Choosing moments to bound the energy of a seven-site cluster with 11 bonds in the Hubbard model

The seven sites have one orbital each, and the 11 bonds are 1–2–3–4–5–6, 1–7, 2–7, 3–5, 3–6, 3–7 and 4–6. The Hamiltonian is H = −t Σ hᵢⱼ + U Σ nᵢ↑nᵢ↓, where hᵢⱼ = Σσ (c†ᵢσ cⱼσ + h.c.) hops along a bond. Here t = 1 and U = 8, so energies are in units of t.

E₀ is the lowest energy of this finite lattice model with five electrons. Which of nine families of constraints raise a lower bound on it most cheaply?

Bounds are rounded outwards (lower ones down, upper ones up), and in the table of candidates, shares between 1.5% and 2% are rounded down. Unless stated otherwise, gaps and percentages come from the printed numbers.

The one-electron levels are −3.354, −2, 0.476, 1 (three times) and 1.877, so five free electrons leave an open shell, with one in the orbital at 0.476, at a total of −10.23. With the interaction, the best determinant found gives E₀ ≤ −5.19925, and a Lanczos vector of spin 1/2 over 735 determinants gives E₀ ≤ −6.81834. Their difference, 1.61909, serves as the correlation energy.

A ground state chosen with total Sᶻ = ½ makes the matrix ⟨A†B⟩ positive semidefinite for A, B in any list of operators, and has ⟨A†(Σnᵢ − 5)⟩ = ⟨A†(Sᶻ − ½)⟩ = 0, so the least ⟨H⟩ under these conditions is a lower bound. The first list has 1, cᵢσ, nᵢ, nᵢ↑nᵢ↓, cᵢ↑cᵢ↓, the spins Sᵢ and their adjoints. Averaging over the 12 permutations of the sites that preserve H leaves 110 unknown moments, and the bound is −10.21343. No state has the optimal moments found. They make site 1 empty, single and double with probabilities p₀ = 0.000, p₁ = 1.000 and p₂ = 0.000, for which Cauchy–Schwarz limits √(⟨h₁₂⟩² + ⟨h₁₇⟩²) to √(8p₁)(√p₀ + √p₂) = 0.00, yet they have √(0.898² + 0.898²) = 1.27.

At site 2 the equations of motion are
  [c₂↑, H] = −c₁↑ − c₃↑ − c₇↑ + 8n₂↓c₂↑,
  [n₂↓c₂↑, H] = 8n₂↓c₂↑ − (n₂↓c₁↑ − S⁻₂c₁↓ + c†₁↓c₂↑c₂↓) − (n₂↓c₃↑ − S⁻₂c₃↓ + c†₃↓c₂↑c₂↓) − (n₂↓c₇↑ − S⁻₂c₇↓ + c†₇↓c₂↑c₂↓).
They suggest some of these nine candidates, each taken together with adjoints, spin-rotated images and i ↔ j:
- Hubbard operators: nᵢ↓cᵢ↑ on the 7 sites
- bond hops: c†ᵢσ cⱼσ′ on the 11 bonds
- bond pairs: cᵢσ cⱼσ′ on the 11 bonds
- spin-dressed electrons: Sᶻᵢcⱼ↑ + S⁻ᵢcⱼ↓ on the 11 bonds
- charge-dressed electrons: nᵢcⱼ↑ on the 11 bonds
- electron triples: cᵢ↑cᵢ↓cⱼ↑ on the 11 bonds
- exchange operators: Sᵢ·Sⱼ on the 11 bonds
- distant spin dressings: Sᶻᵢcₖ↑ + S⁻ᵢcₖ↓ on the 7 pairs i, k two bonds apart
- two-site density matrices: ρ ⪰ 0 on the 11 bonds

Each round tries every candidate left. The table gives the share of the remaining gap that it closes, and in brackets the moments that it adds. Of those that close at least 2% and a third of the round's largest share, the best per added moment is kept. A row ends when its family is kept. We stop after six rounds. Figures for sets whose bounds aren't printed use unrounded values.

candidate | round 1 | round 2 | round 3 | round 4 | round 5 | round 6
Hubbard operators | 84% (44) | 81% (18)
bond hops | 73% (208) | 66% (192) | 26% (192) | 27% (172) | 26% (121) | 12% (95)
bond pairs | 44% (112) | 26% (96) | 5% (96) | 22% (96) | 14% (73) | 1% (55)
spin-dressed electrons | <0.1% (173) | 9% (147) | 66% (187) | 65% (259)
charge-dressed electrons | 15% (161) | 20% (135) | 17% (165) | 17% (237) | 62% (263)
electron triples | 0% (154) | <0.1% (134) | 0% (134) | 0% (134) | 1% (116) | 2% (98)
exchange operators | 0% (57) | 0% (57) | 0% (57) | 0% (55) | 1% (31) | 1% (31)
distant spin dressings | <0.1% (64) | 1.5% (64) | 33% (76)
two-site density matrices | 52% (26)

round | added | moments | largest block | seconds for the kept set | E₀ ≥ | gap/correlation energy
1 | two-site density matrices | 136 | 14 | 0.09 | −8.44085 | 100%
2 | Hubbard operators | 154 | 14 | 0.1 | −7.13027 | 19%
3 | distant spin dressings | 230 | 16 | 0.1 | −7.02775 | 13%
4 | spin-dressed electrons | 489 | 28 | 0.4 | −6.89150 | 4.5%
5 | charge-dressed electrons | 752 | 40 | 1.1 | −6.84628 | 1.7%
6 | bond hops | 847 | 40 | 1.8 | −6.84302 | 1.5%

The spin-dressed electrons work together with the two-site density matrices: they raise the bound by under 0.001 in round 1, but by 0.145 in round 2. Once the Hubbard operators are in, the gain from bond hops falls from 1.072 to 0.080. Leaving one family out of the final set multiplies its gap by 1.05 (two-site density matrices), 14 (Hubbard operators), 1.73 (distant spin dressings), 5.1 (spin-dressed electrons), 2.2 (charge-dressed electrons) and 1.13 (bond hops).

Here are some uncertified moments of the optima found, beside the symmetry-averaged trial state's. Some spin correlations are left out.

moment | round 1 | round 2 | round 6 | trial state
⟨n₁⟩ | 0.829 | 0.896 | 0.940 | 0.947
⟨n₂⟩ | 0.699 | 0.721 | 0.770 | 0.774
⟨n₃⟩ | 0.767 | 0.717 | 0.711 | 0.704
⟨n₄⟩ | 0.669 | 0.648 | 0.603 | 0.600
⟨n₁↑n₁↓⟩ | 0.011 | 0.020 | 0.021 | 0.021
⟨n₂↑n₂↓⟩ | 0.016 | 0.026 | 0.029 | 0.029
⟨n₃↑n₃↓⟩ | 0.014 | 0.030 | 0.038 | 0.038
⟨n₄↑n₄↓⟩ | 0.012 | 0.021 | 0.021 | 0.021
⟨h₁₂⟩ | 0.758 | 0.677 | 0.478 | 0.451
⟨h₂₃⟩ | 0.927 | 0.812 | 0.799 | 0.808
⟨h₂₇⟩ | 1.003 | 1.014 | 1.079 | 1.088
⟨h₃₄⟩ | 0.704 | 0.592 | 0.538 | 0.530
⟨h₄₅⟩ | 0.896 | 0.896 | 1.012 | 1.023
⟨S₁·S₂⟩ | – | – | −0.077 | −0.067
⟨S₂·S₃⟩ | – | – | −0.122 | −0.121
⟨S₂·S₇⟩ | – | – | −0.364 | −0.380
⟨S₃·S₄⟩ | – | – | −0.046 | −0.042

The mean occupations per one-electron orbital, each rounded on its own, are:

level | round 1 | round 2 | round 6 | trial state
−3.354 | 1.976 | 1.833 | 1.802 | 1.799
−2.000 | 1.756 | 1.683 | 1.666 | 1.660
0.476 | 0.612 | 0.849 | 1.008 | 1.030
1.000 | 0.213 | 0.205 | 0.141 | 0.136
1.877 | 0.017 | 0.020 | 0.099 | 0.102

With the multipliers checked in interval arithmetic, the families kept give −6.84302 ≤ E₀ ≤ −6.81834. For other values of U, here is the bracket with the first list and Hubbard operators, and the share of it that one more family closes.

U | −8 | −2 | 1 | 2 | 4 | 16
E₀ ≤ | −21.228 | −12.242 | −9.453 | −8.814 | −7.874 | −5.957
E₀ ≥ | −22.416 | −12.431 | −9.492 | −8.942 | −8.203 | −6.541
bond hops | 28% | 52% | 56% | 55% | 51% | 38%
bond pairs | 0% | 0% | 0% | 0% | 7% | 12%
spin-dressed electrons | 26% | 41% | 73% | 78% | 80% | 75%
charge-dressed electrons | 31% | 48% | 62% | 56% | 44% | 32%
electron triples | 0% | 0% | 0% | 0% | 0% | 0%
exchange operators | 0% | 0% | 0% | 0% | 0% | 0%
distant spin dressings | 7% | 19% | 24% | 25% | 28% | 44%
two-site density matrices | 42% | 36% | 40% | 37% | 40% | 40%